Weighted clusters for the spin-1/2 Heisenberg model in a field on a bond-depleted body-centred cubic lattice, J = (1, 1, 1), h = 1.5

Spins 1/2 sit on an infinite body-centred cubic lattice with 1/16 of its bonds removed. Its 3D cell has four sites (A1 to A3, B), and A2(0,−1,0) is A2 shifted by (0,−1,0) cells. Each cell's 15 bonds form three symmetry classes:
class 1, J₁ = 1: A1–A2(0,−1,0), A1–A2(1,−1,1), A1–A3, A1–A3(0,−1,1), A2–A3, A2–A3(−1,1,0) (making a connected net)
class 2, J₂ = 1: A1–B, A1–B(1,−1,0), A2–B, A2–B(0,1,−1), A3–B(1,0,0), A3–B(0,0,−1) (making separate nets)
class 3, J₃ = 1: A1–A1(1,0,0), A2–A2(1,0,0), A3–A3(1,0,0) (making chains)
H = Σ J Sᵢ·Sⱼ − h Σ Sᶻᵢ counts each bond once, with h = 1.5 and ħ = 1. Bound the ground-state energy per site, e.

Bounds are rounded outwards (lower ones down, upper ones up), and the levels in the term-by-term sum down. Unless stated otherwise, gaps and percentages come from the printed numbers.

Let c₁, c₂, c₃ be the means of ⟨S·S⟩ over each class and m(A), m(B) those of ⟨Sᶻ⟩ over each letter's sites. Then e = 1.5 c₁ + 1.5 c₂ + 0.75 c₃ − 1.125 m(A) − 0.375 m(B). Let each bond take the field 0.1875 |J| from an A site and 0.25 |J| from a B site. One bond splits by its total Sᶻ, with levels −0.75, 0.25, 0.0625, 0.4375 in classes 1 and 3; −0.25 ± √(0.5² + 0.03125²), 0.03125, 0.46875 in class 2. Term by term, e ≥ −(9/4) × 0.75 − (3/2) × 0.751 = −2.8140.

Any state bounds e from above. These repeat a unit along the given cell vectors, perhaps with commuting or disjoint gates on top, so that interval arithmetic can evaluate them on the infinite lattice.
optimized unit | repeated by | e ≤
eight unentangled spins | (1,0,1) (1,−1,0) (0,1,−1) | −1.0153
eight spins with 30 commuting gates exp(−iθSᶻSᶻ), one a bond, in local axes | (1,0,1) (1,−1,0) (0,1,−1) | −1.1360
one 16-site cluster | (2,1,−1) (1,0,1) (1,−1,0) | −1.0837
one 16-site cluster joined by four 4-site gates | (2,0,0) (1,0,1) (1,−2,1) | −1.1195

For Anderson's cluster bound, spread one cell's total couplings, 6 for c₁, 6 for c₂, 3 for c₃, −4.5 for m(A) and −1.5 for m(B), over the matching terms in a cluster, to make an operator W. Averaged over its symmetry copies, ⟨W⟩ = 4e in the ground state, so e ≥ λ/4 for its lowest eigenvalue λ. The weights can be tuned, and other terms added with weights that cancel over equivalent places, since neither changes that average. These are six of 50 clusters tried with tuned weights, each the best trade-off of bound and simplicity in its size range, except IV, picked as a weaker contrast:
I, a square with two of its 21 neighbours: A1, A3, A2, B, A3(−1,0,0), B(1,0,0)
II, a class-2 bond with six of its twelve neighbours: A1, B, A1(−1,0,0), A1(1,0,0), A3(−1,0,0), A2(0,−1,1), A3, A2(1,−1,1)
III, a class-2 bond with eight of its twelve neighbours: A1, B, A1(−1,0,0), A1(1,0,0), A3(−1,0,0), A2(0,−1,1), A3, A2(1,−1,1), A2(0,−1,0), A3(0,−1,1)
IV, B with its six neighbours and three further sites: B, A1(−1,1,0), A2, A3(0,0,1), A1, A3(−1,0,0), A2(0,−1,1), A1(−1,0,0), A2(−1,0,0), A3(−1,0,1)
V, a class-2 bond with nine of its twelve neighbours and one further site: A1, B, A1(−1,0,0), A1(1,0,0), A3(−1,0,0), A2(0,−1,1), A3, A2(1,−1,1), B(1,0,0), A2(0,−1,0), A3(0,−1,1), B(1,−1,0)
VI, a class-2 bond with eleven of its twelve neighbours and one further site: A1, B, A1(−1,0,0), A1(1,0,0), A3(−1,0,0), A2(0,−1,1), A3, A2(1,−1,1), B(1,0,0), A2(0,−1,0), A3(0,−1,1), B(1,−1,0), A2, A3(0,0,1)

The table has certified lower bounds on e, with the number of free weights in brackets. The gap is from a row's best bound to the best trial state's energy, relative to that energy's magnitude, 1.1360.
cluster | sites | bonds by class | equal weights | tuned weights | added pair terms | added three-site terms | gap | seconds
I | 6 | 2+4+1 | −1.7220 | −1.4769 (5) | −1.4721 (11) | −1.4586 (20) | 28% | 0.2
II | 8 | 4+3+4 | −1.6558 | −1.4167 (8) | −1.4101 (22) | −1.3886 (55) | 22% | 1
III | 10 | 8+3+4 | −1.6449 | −1.3256 (11) | −1.3182 (37) | −1.3045 (134) | 15% | 13
IV | 10 | 6+6+3 | −1.4613 | −1.4287 (3) | −1.3970 (9) | −1.3910 (32) | 22% | 2
V | 12 | 8+7+4 | −1.5396 | −1.2572 (16) | −1.2437 (62) | not run | 9.5% | 13
VI | 14 | 10+9+4 | −1.4198 | −1.2458 (19) | −1.2321 (83) | not run | 8.5% | 45
On VI, tuned weights close 61% of the gap from −1.4198 and added pair terms 4.8%.

Number the sites of III from 1 to 10. Each row's terms share its weight evenly.
for | terms | equal weight | mean in a ground state of that W | tuned weight
c₁ | 1–7, 1–8 | 1.5 | −0.309 | 2.97
c₁ | 1–9, 1–10 | 1.5 | −0.309 | 2.97
c₁ | 3–5, 3–6 | 1.5 | −0.348 | 0.03
c₁ | 5–9, 6–10 | 1.5 | −0.356 | 0.03
c₂ | 1–2 | 2 | −0.354 | 3.67
c₂ | 2–5, 2–6 | 4 | −0.388 | 2.33
c₃ | 1–3 | 0.75 | −0.308 | 1.48
c₃ | 1–4 | 0.75 | −0.295 | 1.49
c₃ | 5–7, 6–8 | 1.5 | −0.356 | 0.03
m(A) | 1 | −0.5 | −0.351 | −2.68
m(A) | 3 | −0.5 | 0.410 | −0.22
m(A) | 4 | −0.5 | 0.484 | −0.21
m(A) | 5, 6 | −1 | −0.331 | −0.53
m(A) | 7, 8 | −1 | 0.443 | −0.43
m(A) | 9, 10 | −1 | 0.443 | −0.43
m(B) | 2 | −1.5 | 0.348 | −1.5
Equal weights let m(A) be −0.351 on site 1 but 0.484 on the equivalent site 4. Tuning gives these two terms the weights −2.7 and −0.21, and both means become 0.076 in a mixture of the tuned W's lowest states. For total Sᶻ = −1, 0, 1, 2, 3, W's lowest levels are −5.2718, −5.3012, −5.3027, −5.2637, −5.0659, and no other sector goes below the least of them. With these rounded weights, interval Cholesky factorization proves W ≥ −5.3028, so e ≥ −1.3257. The table's −1.3256 comes from a separate certificate, with the weights tuned to seven decimals.

That optimum still tells apart operators that the lattice makes equivalent. Added terms equalize the sets (a) and (b) in turn, each the best of up to four tried, using six of the 26 further free weights.
set | added terms | mean just before its turn | weight
(a) | SˣSˣ + SʸSʸ on 1–5, 1–6 | 0.204 | −0.52
(a) | SˣSˣ + SʸSʸ on 3–9, 3–10 | 0.264 | 0.1
(a) | SˣSˣ + SʸSʸ on 4–7, 4–8 | 0.265 | 0.23
(a) | SˣSˣ + SʸSʸ on 7–9, 8–10 | 0.265 | 0.19
(b) | Sᶻ₁Sᶻ₇, Sᶻ₁Sᶻ₈ | −0.069 | −0.13
(b) | Sᶻ₁Sᶻ₉, Sᶻ₁Sᶻ₁₀ | −0.069 | −0.65
(b) | Sᶻ₃Sᶻ₅, Sᶻ₃Sᶻ₆ | −0.062 | 0.2
(b) | Sᶻ₆Sᶻ₁₀, Sᶻ₅Sᶻ₉ | −0.062 | 0.58
The 16 earlier weights are now 3.01, 3.21, −0.04, −0.18, 3.68, 2.32, 1.48, 1.49, 0.03, −2.61, −0.23, −0.2, −0.63, −0.4, −0.43, −1.5. With this rounding, W ≥ −5.2770, so e ≥ −1.3193, a gain of 0.0064. With unrounded weights, the two steps bring 91% and 9% of the gain. The table's −1.3182 comes from a separate certificate, with all 37 free weights tuned to seven decimals.

The best lower bound is the table's entry for VI with added pair terms, whose certificate isn't printed. So −1.2321 ≤ e ≤ −1.1360, which is 0.1207 to 0.2168 below the unentangled state's −1.0153. Diagonalizing 16 sites with periods (2,−1,1) (1,1,0) (1,0,−1) gives an uncertified −1.2156.
uncertified mean | optimum of cluster VI | best trial state | difference × coefficient in e
c₁ | −0.2937 | −0.2691 | 0.0369
c₂ | −0.3114 | −0.2646 | 0.0702
c₃ | −0.2934 | −0.2691 | 0.0182
m(A) | 0.0582 | 0.0730 | −0.0167
m(B) | 0.1038 | 0.1374 | −0.0126
The last column adds up to 0.0960, which differs from cluster VI's gap of 0.0961 owing to rounding.

Retuning cluster V, without added terms, at other values of h gives these bounds, beside some of its uncertified means:
h | e ≥ | m(A) | m(B)
0 | −1.1937 | 0.00 | 0.00
0.5 | −1.2006 | 0.02 | 0.04
1 | −1.2214 | 0.05 | 0.09
2 | −1.3057 | 0.09 | 0.17
2.5 | −1.3699 | 0.12 | 0.21
3.5 | −1.5411 | 0.17 | 0.28
Used as a trial state at another h, the original ground state has energy e + (−0.75 m(A) − 0.25 m(B))(h − 1.5), which can't be below that row's bound. Since e ≤ −1.1360, h = 3.5 gives 0.75 m(A) + 0.25 m(B) ≤ (−1.5411 + 1.1360)/(−2) ≤ 0.203 and h = 0 gives 0.75 m(A) + 0.25 m(B) ≥ (−1.1937 + 1.1360)/1.5 ≥ −0.039.